13 repelling beads joined by 12 springs into a star with arms of 2, 2, 2, 3 and 3 springs

Classical beads a to m move in a plane. Each of the springs ab, bc, cd, de, dg, di, dk, ef, gh, ij, kl, lm has the energy r²/2, and each of the 78 pairs of beads adds −ln r, r being their distance. Springs can cross. Enclose the lowest energy E₀.

Bounds are rounded outwards (lower ones down, upper ones up), the best c down, and energies in other dimensions up. Unless stated otherwise, gaps come from the printed bounds.

For any w > 0, −ln r ≥ m(w) − wr²/2 with m = (1 + ln w)/2, and equality at w = 1/r². Giving each pair a weight w leaves Σ m(w) plus a quadratic form in the positions, with the matrix Ω = L − L(w), where L is the springs' graph Laplacian and L(w) that of the weights. So Ω ⪰ 0 proves E₀ ≥ Σ m(w).

Equal weights. The degrees are 1, 2, 2, 5, 2, 1, 2, 1, 2, 1, 2, 2, 1, and det(λ − L) = λ(λ² − 3λ + 1)²(λ³ − 5λ² + 6λ − 1)(λ⁵ − 13λ⁴ + 57λ³ − 104λ² + 74λ − 13). Its lowest nonzero root, 0.1981, must cover the eigenvalue 13w of L(w), so w = 0.01523 (rounded down) and E₀ ≥ −124.20.

Paths. There are 12, 17, 22, 18, 8, 1 pairs at graph distances D = 1, 2, 3, 4, 5, 6. Try w = c/D². By Cauchy–Schwarz a pair's r² is at most D times the sum of r² along a shortest path, so it loads each spring there by c/D, shared equally among such paths. The loads, divided by c, are
cd dk: 1 + 5/2 + 9/3 + 9/4 + 5/5 + 1/6 = 9.9167
de dg di: 1 + 5/2 + 8/3 + 6/4 + 2/5 = 8.0667
bc kl: 1 + 2/2 + 5/3 + 8/4 + 5/5 + 1/6 = 6.8333
ef gh ij: 1 + 1/2 + 4/3 + 4/4 + 2/5 = 4.2333
ab lm: 1 + 1/2 + 1/3 + 4/4 + 4/5 + 1/6 = 3.8
Loads up to 1 keep Ω ⪰ 0, so c ≈ 0.1008. The unrounded c gives m ≈ −0.6471, −1.3403, −1.7457, −2.0334, −2.2565, −2.4389 and E₀ ≥ −126.05. Testing Ω directly allows c = 0.1607, for −107.88.

Free weights. E is convex in the Gram matrix of the beads, so its minimum in 12 dimensions is easy to find, and its unrounded distances give the best w, here rounded down.
pairs | D | r | w | m | r in 2D
ab lm | 1 | 1.746 | 0.328 | −0.0574 | 1.77
bc kl | 1 | 2.654 | 0.142 | −0.4760 | 2.71
cd dk | 1 | 3.483 | 0.0824 | −0.7481 | 3.59
de dg di | 1 | 2.794 | 0.128 | −0.5279 | 2.54–2.71
ef gh ij | 1 | 1.839 | 0.295 | −0.1104 | 1.78–1.85
ac km | 2 | 4.400 | 0.0516 | −0.9821 | 4.48
bd dl | 2 | 6.136 | 0.0265 | −1.3153 | 6.31
ce cg ci ek gk ik | 2 | 4.953 | 0.0407 | −1.1008 | 3.79–5.92
ck | 2 | 5.951 | 0.0282 | −1.2842 | 6.92
df dh dj | 2 | 4.633 | 0.0465 | −1.0342 | 4.32–4.56
eg ei gi | 2 | 4.310 | 0.0538 | −0.9612 | 2.98–5.04
ad dm | 3 | 7.882 | 0.016 | −1.5676 | 8.07
be bg bi el gl il | 3 | 7.313 | 0.0187 | −1.4896 | 6.06–8.54
bk cl | 3 | 8.347 | 0.0143 | −1.6237 | 9.57
cf ch cj fk hk jk | 3 | 6.428 | 0.0242 | −1.3607 | 4.82–7.62
eh ej fg fi gj hi | 3 | 5.837 | 0.0293 | −1.2651 | 4.24–6.84
ae ag ai em gm im | 4 | 8.954 | 0.0124 | −1.6950 | 7.69–10.27
ak cm | 4 | 9.997 | 0.01 | −1.8026 | 11.30
bf bh bj fl hl jl | 4 | 8.520 | 0.0137 | −1.6452 | 6.62–10.17
bl | 4 | 10.525 | 0.00902 | −1.8542 | 12.15
fh fj hj | 4 | 7.121 | 0.0197 | −1.4636 | 4.89–8.53
af ah aj fm hm jm | 5 | 10.041 | 0.00991 | −1.8071 | 8.04–11.86
al bm | 5 | 12.066 | 0.00686 | −1.9910 | 13.86
am | 6 | 13.543 | 0.00545 | −2.1061 | 15.56
Ω has the diagonal 0.515, 1.376, 1.477, 4.227, 1.267, 0.465, 1.267, 0.465, 1.267, 0.465, 1.477, 1.376, 0.515, and exact elimination finds only the positive pivots 0.515, 0.500, 0.220, 0.983, 0.957, 0.002, 0.881, 0.001, 0.751, 0.001, 0.202, 0.02. So E₀ ≥ −100.85. Weights of 14 digits (<0.01 s) give −100.78, and with the best of 150 descents in 2D,
−100.78 ≤ E₀ ≤ −98.49.

Relative to the spring energy, which the virial theorem fixes at 39, the gap is 66% with equal weights, 71% with paths, 24% with the best c and 5.9% with free weights. The relaxed optimum spans 4 dimensions (numerically), with Σx² = 165, 72.9, 34.6, 34.6 along its principal axes. The trial has Σx² = 235, 80.7. Of the gap, from unrounded values, 0.4% is the quadratic form Ω, and the tangents lose 99.6%, led by the rows of cf (14.2%), ce (13.6%) and bf (12.6%). The best energies found in 1D (−86.44) and in 3D (−100.16) obey the same bound.